Sturmian bounds for BeHeH₂⁷⁺ as a square

Nuclei 1–4, of charges 1, 4, 2, 1, are fixed in order around a square of side 1 about the origin of the xy plane, with 1 on the x axis. An electron in ℝ³, at distances r₁, …, r₄ from them, has H = −½Δ − 1/r₁ − 4/r₂ − 2/r₃ − 1/r₄ in atomic units. We enclose its ground energy E.

Bounds are rounded outwards (lower ones down, upper ones up), and the ratios Mv/v up for E's lower bound and down for its upper one. Gaps and percentages of −E come from the printed bounds.

The point group is Cs, and no two sites are equivalent. The table gives the distances Rᵢⱼ, the potential of the other charges Zⱼ, and ⟨H⟩ (rounded up) in each nucleus's own 1s orbital. Distances, overlaps and matrices are shown rounded, but used unrounded.
site | to 1 | to 2 | to 3 | to 4 | Σ Zⱼ/Rᵢⱼ | 1s energy
1 | 0 | 1 | 1.41 | 1 | 6.41 | −5.35
2 | 1 | 0 | 1 | 1.41 | 3.71 | −11.7
3 | 1.41 | 1 | 0 | 1 | 5.71 | −7.42
4 | 1 | 1.41 | 1 | 0 | 5.83 | −5.11
Site 2 gives E ≤ −11.7, and merging all 8 units of charge gives E ≥ −32.

In the inner product of −½Δ + k²/2, k/rᵢ = Σₙ Pᵢₙ/n, where Pᵢₙ projects on the n² Sturmians of shell n about site i (hydrogen orbitals, all with exponent k). So H ≥ −k²/2 exactly when K = Σ ZᵢPᵢₙ/n is at most k (Birman–Schwinger). Past shell N, replacing 1/n by 1/(N+1) raises K and gives a lower bound on E, while replacing it by 0 gives an upper bound. As Σₙ Pᵢₙ = 1, either leaves a finite matrix.

For N = 1, K ≤ 4 + ½Σ ZᵢPᵢ₁, and that sum's nonzero eigenvalues are those of Mᵢⱼ = S(Rᵢⱼ)Zⱼ, with the overlap S(R) = (1+kR)e^(−kR). For a positive v, the top one lies between the least and greatest (Mv)ᵢ/vᵢ (Collatz–Wielandt). At k = 6.1, S(1) = 0.016 and S(1.41) = 0.0017. Here are M and a v:
M | 1 | 2 | 3 | 4 | v | Mv/v
1 | 1 | 0.064 | 0.003 | 0.016 | 1 | 1.084
2 | 0.016 | 4 | 0.032 | 0.002 | 1 | 4.050
3 | 0.002 | 0.064 | 2 | 0.016 | 1 | 2.082
4 | 0.016 | 0.007 | 0.032 | 1 | 1 | 1.055
So K ≤ 4 + 4.050/2 ≤ 6.1, and E ≥ −18.605.
For the upper bound, K ≥ Σ ZᵢPᵢ₁. At k = 4, S(1) = 0.092 and S(1.41) = 0.023. Here are M and a v:
M | 1 | 2 | 3 | 4 | v | Mv/v
1 | 1 | 0.366 | 0.047 | 0.092 | 0 | –
2 | 0.092 | 4 | 0.183 | 0.023 | 6 | 4.030
3 | 0.023 | 0.366 | 2 | 0.092 | 1 | 4.197
4 | 0.092 | 0.093 | 0.183 | 1 | 0 | –
So K reaches 4.030 ≥ 4, and E ≤ −8.

More shells, with k tuned, give these bounds in interval arithmetic. Only functions invariant under Cs are needed, as the ground state is positive.
N | functions | tail 8/(N+1) | lower | upper | gap/(−E) | time
1 | 4 | 4 | −18.1 | −8.1 | 85% | 30 ms
2 | 16 | 8/3 | −14.4 | −8.9 | 47% | 30 ms
3 | 40 | 2 | −12.9 | −10.1 | 24% | 30 ms
4 | 80 | 8/5 | −12.4 | −10.9 | 13% | 40 ms
6 | 224 | 8/7 | −12.01 | −11.45 | 4.8% | 0.1 s
8 | 480 | 8/9 | −11.90 | −11.61 | 2.5% | 0.3 s
12 | 1456 | 8/13 | −11.83 | −11.72 | 0.94% | 3.7 s
13 | 1820 | 4/7 | −11.818 | −11.733 | 0.72% | 6.3 s
From N = 8 to 13 the gap falls like N^−2.5. The upper bound passes site 2's −11.7 by N = 12. An uncertified Ritz calculation in 235 Gaussians gives −11.784.

A cut only misprices the weight beyond it. Here, uncertified, are the N = 13 trial state's weights ⟨Pᵢₙ⟩ in percent, the Gaussians' ⟨1/rᵢ⟩ = −∂E/∂Zᵢ, and the same derivative of the N = 2 lower bound.
site | n=1 | 2 | 3 | 4 | 5 | 6 | 7 | n>7 | ⟨1/rᵢ⟩ | at N=2
1 | 0.9 | 7.8 | 25.5 | 28.1 | 11.1 | 7.2 | 4.0 | 15.4 | 1.02 | 1.77
2 | 94.2 | 5.2 | 0.5 | 0.1 | <0.1 | <0.1 | <0.1 | <0.1 | 3.92 | 5.23
3 | 2.0 | 9.3 | 25.4 | 26.1 | 10.7 | 7.2 | 4.0 | 15.3 | 1.07 | 1.78
4 | 0.1 | 1.4 | 7.9 | 20.4 | 22.6 | 11.9 | 8.0 | 27.7 | 0.737 | 1.75
So ⟨−½Δ⟩ ≈ −11.78 + 1.02 + 4×3.92 + 2×1.07 + 0.737 ≈ 7.8. Cutting only some sites from 8 shells to 2 drops the lower bound from −11.90 to −12.83 for {3} (7.9% of −E), −12.55 for {4} (5.5%), −12.33 for {1} (3.7%) and −11.90 for {2} (the same to these digits).

Multiplying every length by t, at N = 8, with the nuclear repulsion U ≥ 19.24/t:
t | E | gap/(−E) | E + U at least
0.25 | [−21.078, −21.049] | 0.14% | 55.8
0.5 | [−15.694, −15.620] | 0.47% | 22.7
0.75 | [−13.19, −13.03] | 1.2% | 12.4
1 | [−11.90, −11.61] | 2.5% | 7.34
1.25 | [−11.17, −10.74] | 4.0% | 4.22
1.5 | [−10.72, −10.14] | 5.7% | 2.10
2 | [−10.24, −9.33] | 9.8% | −0.620
E rises with t (Lieb–Simon), so each row's lower bound holds out to the next, starting from −32 at t = 0. That keeps E + U above Be³⁺'s −8 for all t ≤ 2.